Which solvable potential comes closest to a Song–Lin-type potential for bottomonium?

In the continuum in three dimensions, H = −0.2∇² + V(r), in GeV and GeV⁻¹, for two quarks of mass 5, with V(r) = −0.6/√r + 0.5√r. With n radial nodes, bound the levels (n = 0, ℓ = 0), (n = 0, ℓ = 1), (n = 1, ℓ = 1) and (n = 2, ℓ = 0) by pointwise comparison with solvable potentials. Errors, in brackets, are relative to the kinetic energy.

Bounds are rounded outwards (lower ones down, upper ones up). Errors and the gap come from the printed numbers.

Let U be V plus the centrifugal term. If U − W ≥ c everywhere, min–max puts each level above c plus W's level, and U − W ≤ c puts it below. Each c is proved in interval arithmetic, for rounded parameters. Only some of the forms tried are listed. On each side the last is the best, leaving aside any that barely improves on a simpler one. Errors are measured from the middle of the node count's interval.

For n = 0, ℓ = 0, U = −0.6/√r + 0.5√r, and a validated node count gives 0.1900 < E < 0.1901, with a kinetic energy near 0.285.
- The Coulomb form, W = 0.2[s(s − 1)/r² − b/r], has the level 0.2[−b²/(2n + 2s)²]. With s = 1 and b = 2.37: W = −0.474/r and U − W ≥ 0.3678, tightest at r ≈ 0.85. Adding 0.2[−(2.37/2)²] ≈ −0.28085 gives E ≥ 0.086 (37%).
- The Pöschl–Teller form, W = 0.2[α²s(s − 1)/sinh²(αr) − α²b(b + 1) sech²(αr)], has the level 0.2[−α²(b − s − 2n)²] if b > s + 2n. With α = 0.92, s = 0.83 and b = 1.89: W = −0.023885408/sinh²(0.92r) − 0.924624288 sech²(0.92r) and U − W ≥ 0.3358, tightest at r ≈ 0.33 and 1.4. Adding 0.2[−(0.92·1.06)²] ≈ −0.1902 gives E ≥ 0.145 (16%).
- From below, the search found no gain from moving s away from 1 in the Coulomb form.
- The oscillator form, W = 0.2[s(s − 1)/r² + b²r²], has the level 0.2[b(4n + 2s + 1)]. With s = 1 and b = 0.922: W = 0.1700168r² and U − W ≤ −0.2431, tightest at r ≈ 1.3. Adding 0.2[0.922·3] ≈ 0.5532 gives E ≤ 0.311 (42%).
- The trigonometric Rosen–Morse form, W = 0.2[s(s − 1)α²/sin²(αr) − bα cot(αr)], has the level 0.2[−b²/(2n + 2s)² + α²(n + s)²] inside a wall at π/α. With α = 0.83, s = 1.21 and b = 2.46: W = 0.035009898/sin²(0.83r) − 0.40836 cot(0.83r) and U − W ≤ 0.2227, tightest at r ≈ 0.39 and 1.6. Adding 0.2[1.0043² − (2.46/2.42)²] ≈ −0.0049 gives E ≤ 0.218 (9.8%).
- From above, the search found no gain from moving s away from 1 in the oscillator form.
The gap is 26%. This is how far the two best curves lie from U:
r | 0.27 | 0.59 | 1.1 | 1.8 | 2.6
probability inside r | 2% | 15% | 51% | 86% | 98%
Pöschl–Teller, below | 0.0184 | 0.0387 | 0.0145 | 0.0170 | 0.1296
trigonometric Rosen–Morse, above | 0.0349 | 0.0119 | 0.0108 | 0.0029 | 0.1109

For n = 0, ℓ = 1, U = −0.6/√r + 0.5√r + 0.4/r², and a validated node count gives 0.52926 < E < 0.52927, with a kinetic energy near 0.286.
- Coulomb, with s = 2 and b = 4.69: W = 0.4/r² − 0.938/r and U − W ≥ 0.7434, tightest at r ≈ 1.7. Adding 0.2[−(4.69/4)²] ≈ −0.2750 gives E ≥ 0.468 (21%).
- Pöschl–Teller, with α = 0.41, s = 1.68 and b = 4.47: W = 0.038407488/sinh²(0.41r) − 0.822039258 sech²(0.41r) and U − W ≥ 0.78129, tightest at r ≈ 1.1 and 2.5. Adding 0.2[−(0.41·2.79)²] ≈ −0.26170 gives E ≥ 0.5195 (3.4%).
- Oscillator, with s = 2 and b = 0.566: W = 0.4/r² + 0.0640712r² and U − W ≤ 0.028, tightest at r ≈ 2.1. Adding 0.2[0.566·5] ≈ 0.5660 gives E ≤ 0.594 (23%).
- Trigonometric Rosen–Morse, with α = 0.44, s = 2.43 and b = 5.25: W = 0.134548128/sin²(0.44r) − 0.462 cot(0.44r) and U − W ≤ 0.54103, tightest at r ≈ 1.1 and 2.6. Adding 0.2[1.0692² − (5.25/4.86)²] ≈ −0.00475 gives E ≤ 0.5363 (2.5%).

For n = 1, ℓ = 1, U = −0.6/√r + 0.5√r + 0.4/r², and a validated node count gives 0.8357 < E < 0.8358, with a kinetic energy near 0.313.
- Coulomb, with s = 2 and b = 7.3: W = 0.4/r² − 1.46/r and U − W ≥ 0.995, tightest at r ≈ 2.5. Adding 0.2[−(7.3/6)²] ≈ −0.2961 gives E ≥ 0.698 (44%).
- Pöschl–Teller, with α = 0.3, s = 1.65 and b = 7.06: W = 0.019305/sinh²(0.3r) − 1.0242648 sech²(0.3r) and U − W ≥ 1.0289, tightest at r ≈ 0.97 and 4.0. Adding 0.2[−(0.3·3.41)²] ≈ −0.2093 gives E ≥ 0.819 (5.4%).
- Oscillator, with s = 2 and b = 0.348: W = 0.4/r² + 0.0242208r² and U − W ≤ 0.3186, tightest at r ≈ 3.6. Adding 0.2[0.348·9] ≈ 0.6264 gives E ≤ 0.945 (35%).
- Trigonometric Rosen–Morse, with α = 0.34, s = 2.59 and b = 6.65: W = 0.095210472/sin²(0.34r) − 0.4522 cot(0.34r) and U − W ≤ 0.7225, tightest at r ≈ 1.0 and 4.2. Adding 0.2[1.2206² − (6.65/7.18)²] ≈ 0.1264 gives E ≤ 0.849 (4.2%).

For n = 2, ℓ = 0, U = −0.6/√r + 0.5√r, and a validated node count gives 0.9251 < E < 0.9252, with a kinetic energy near 0.327.
- Coulomb, with s = 1 and b = 7.21: W = −1.442/r and U − W ≥ 0.9878, tightest at r ≈ 2.5. Adding 0.2[−(7.21/6)²] ≈ −0.288801 gives E ≥ 0.698 (69%).
- Pöschl–Teller, with α = 0.36, s = 0.73 and b = 6.87: W = −0.005108832/sinh²(0.36r) − 1.401414048 sech²(0.36r) and U − W ≥ 0.9805, tightest at r ≈ 0.36 and 4.3. Adding 0.2[−(0.36·2.14)²] ≈ −0.1187 gives E ≥ 0.861 (20%).
- Oscillator, with s = 1 and b = 0.298: W = 0.0177608r² and U − W ≤ 0.4191, tightest at r ≈ 4.3. Adding 0.2[0.298·11] ≈ 0.6556 gives E ≤ 1.075 (46%).
- Trigonometric Rosen–Morse, with α = 0.36, s = 1.66 and b = 5.29: W = 0.028397952/sin²(0.36r) − 0.38088 cot(0.36r) and U − W ≤ 0.7322, tightest at r ≈ 0.61 and 4.8. Adding 0.2[1.3176² − (5.29/7.32)²] ≈ 0.2428 gives E ≤ 0.975 (15%).

By these comparisons, the step from (n = 1, ℓ = 1) up to (n = 2, ℓ = 0) is between 0.01 and 0.16, which proves their order.